Lowest energy at 10 flux quanta per cell in a hexagonal lattice with plane group p31m

A spinless charge in the infinite plane has H = (−i∇ − A)² + V, with

V = −0.2 C₁ − 0.05 C₂
C₁ = sin(2x − y) − sin(x − 2y) − sin(x + y)
C₂ = sin(3x − 2y) + sin(3x − y) − sin(2x − 3y) − sin(2x + y) − sin(x − 3y) − sin(x + 2y)

The coordinates are the phases bᵢ·r of the cell's reciprocal basis, so ∇² = ∂x² + ∂x∂y + ∂y², with energies in units of ħ²b₁²/2m. Reciprocal vectors G = (h, j) have integer entries, and |G|² = h² + hj + j². Lengths are in units of 1/b₁. The field B = curl A is uniform, and B times the cell's area is 2π × 10. Bound the bottom E₀ of the spectrum.

Bounds are rounded outwards (lower ones down, upper ones up) unless marked ≈, and the factors exp(−X/2) and √(1 − exp(−X)) below are rounded up. Percentages come from the printed numbers.

The cell's area is 4π²/√0.75, so B ≈ 1.378322, and without V the Landau levels are (2n + 1)B. Term by term V ≥ −(0.2×3 + 0.05×6) = −0.9, and subdividing the cell proves V ≥ v = −0.615. Hence E₀ ≥ B + v ≥ 0.763. By the diamagnetic inequality, E₀ is also at least its value with no field, which plane waves put above −0.022. To mix the two, let K = (−i∇ − A)² ≥ B and write H = 0.9K + (0.1K + V). The bracket is at least the bottom of −0.1∇² + V, which plane waves put above −0.198. So E₀ ≥ 0.9B − 0.198 ≥ 1.042, better than either.

Let P project on the lowest Landau level. It turns a wave exp(iG·r) into exp(−X/2) times a unitary, with X = |G|²/2B. These are the waves of V and V²:

wave | G² | sum of coefficients' sizes ≤ | X | exp(−X/2) ≤
C₁ | 3 | 3 | 1.088 | 0.581
C₂ | 7 | 6 | 2.54 | 0.281
C₃ = cos x + cos y + cos(x − y) | 1 | 3 | 0.363 | 0.835
C₄ = cos(2x − y) + cos(x − 2y) + cos(x + y) | 3 | 3 | 1.088 | 0.581
C₅ = cos 2x + cos 2y + cos(2x − 2y) | 4 | 3 | 1.45 | 0.485
C₆ = cos(3x − 2y) + cos(3x − y) + cos(2x − 3y) + cos(2x + y) + cos(x − 3y) + cos(x + 2y) | 7 | 6 | 2.54 | 0.281
C₇ = cos 3x + cos 3y + cos(3x − 3y) | 9 | 3 | 3.26 | 0.196
C₈ = cos(4x − 2y) + cos(2x − 4y) + cos(2x + 2y) | 12 | 3 | 4.35 | 0.114
C₉ = cos(4x − 3y) + cos(4x − y) + cos(3x − 4y) + cos(3x + y) + cos(x − 4y) + cos(x + 3y) | 13 | 6 | 4.72 | 0.095
C₁₀ = cos 4x + cos 4y + cos(4x − 4y) | 16 | 3 | 5.804 | 0.055
C₁₁ = cos(5x − 3y) + cos(5x − 2y) + cos(3x − 5y) + cos(3x + 2y) + cos(2x − 5y) + cos(2x + 3y) | 19 | 6 | 6.89 | 0.032
C₁₂ = cos(5x − 4y) + cos(5x − y) + cos(4x − 5y) + cos(4x + y) + cos(x − 5y) + cos(x + 4y) | 21 | 6 | 7.62 | 0.023
C₁₃ = cos 5x + cos 5y + cos(5x − 5y) | 25 | 3 | 9.07 | 0.011
C₁₄ = cos(6x − 3y) + cos(3x − 6y) + cos(3x + 3y) | 27 | 3 | 9.79 | 0.008
C₁₅ = cos(6x − 4y) + cos(6x − 2y) + cos(4x − 6y) + cos(4x + 2y) + cos(2x − 6y) + cos(2x + 4y) | 28 | 6 | 10.2 | 0.007

So ‖PVP‖ ≤ 0.6×0.581 + 0.3×0.281 = 0.4329. Each wave leaks out of the level with amplitude √(1 − exp(−X)), so the squared coupling to higher levels is at most (0.6×0.815 + 0.3×0.96)² ≤ 0.604. It's also at most ‖PV²P‖, and
V² = 0.0675 + 0.0225 C₃ − 0.0425 C₄ − 0.02 C₅ − 0.0125 C₆ + 0.04 C₇ − 0.0225 C₈ + 0.01 C₉ + 0.0225 C₁₀ − 0.01 C₁₁ + 0.0025 C₁₂ + 0.0025 C₁₃ − 0.0025 C₁₄ − 0.00125 C₁₅
makes that at most 0.0675 + 0.0675×0.835 + 0.1275×0.581 + 0.06×0.485 + 0.075×0.281 + 0.12×0.196 + 0.0675×0.114 + 0.06×0.095 + 0.0675×0.055 + 0.06×0.032 + 0.015×0.023 + 0.0075×0.011 + 0.0075×0.008 + 0.0075×0.007 ≤ 0.292. The two blocks of H are at least B − 0.4329 ≥ 0.9454 and 3B + v ≥ 3.5199. The 2×2 matrix with that diagonal and squared coupling 0.292 gives E₀ ≥ 0.836, which is no improvement. From above, the level's Gaussian state damps each wave by exp(−X). Centred at (0, 4/3)π, where C₁ ≈ 2.60 and C₂ ≈ 0, it gives E₀ ≤ 1.204.

The unitaries for (1, 0) and (0, 1) commute up to exp(±2πi × 1/10), so they reduce to 10×10 clock and shift matrices, times phases exp(iθ₁) and exp(iθ₂). Now let P keep N levels. At each θ, Ritz's method gives an upper bound. Any E < (2N + 1)B + v is a lower one if no eigenvalue falls below it on subtracting [PV²P − (PVP)²]/[(2N + 1)B + v − E] (Schur). The best state's energy is stationary in θ, so a grid of half-spacing δ misses it by at most ½Σ|V(G)|(|h| + |j|)²δ² ≈ 4.70δ², an allowance that the lower bounds include.

N | (2N + 1)B + v | E₀ ≥ | E₀ ≤ | width/(B − E₀) | allowance for θ | time
1 | 3.52 | 1.159 | 1.185 | 12% | 0.00016 | 0.98 s
2 | 6.28 | 1.1688 | 1.1758 | 3.4% | 0.00016 | 1.3 s
4 | 11.79 | 1.17005 | 1.17057 | 0.25% | 0.00016 | 3.0 s
8 | 22.82 | 1.17010 | 1.17027 | 0.082% | 0.00016 | 11 s

So 1.17010 ≤ E₀ ≤ 1.17027, and the lattice lowers the energy by between 0.20805 and 0.20823. The lowest level's upper bound alone finds 93% of the proved 0.20805. At other fields:

flux quanta | B | E₀ | B − E₀
0 | 0 | [−0.022, −0.021] | [0.021, 0.022]
5 | 0.6892 | [0.561, 0.563] | [0.126, 0.129]
10 | 1.378322 | [1.17010, 1.17027] | [0.20805, 0.20823]
20 | 2.7566 | [2.429, 2.430] | [0.326, 0.328]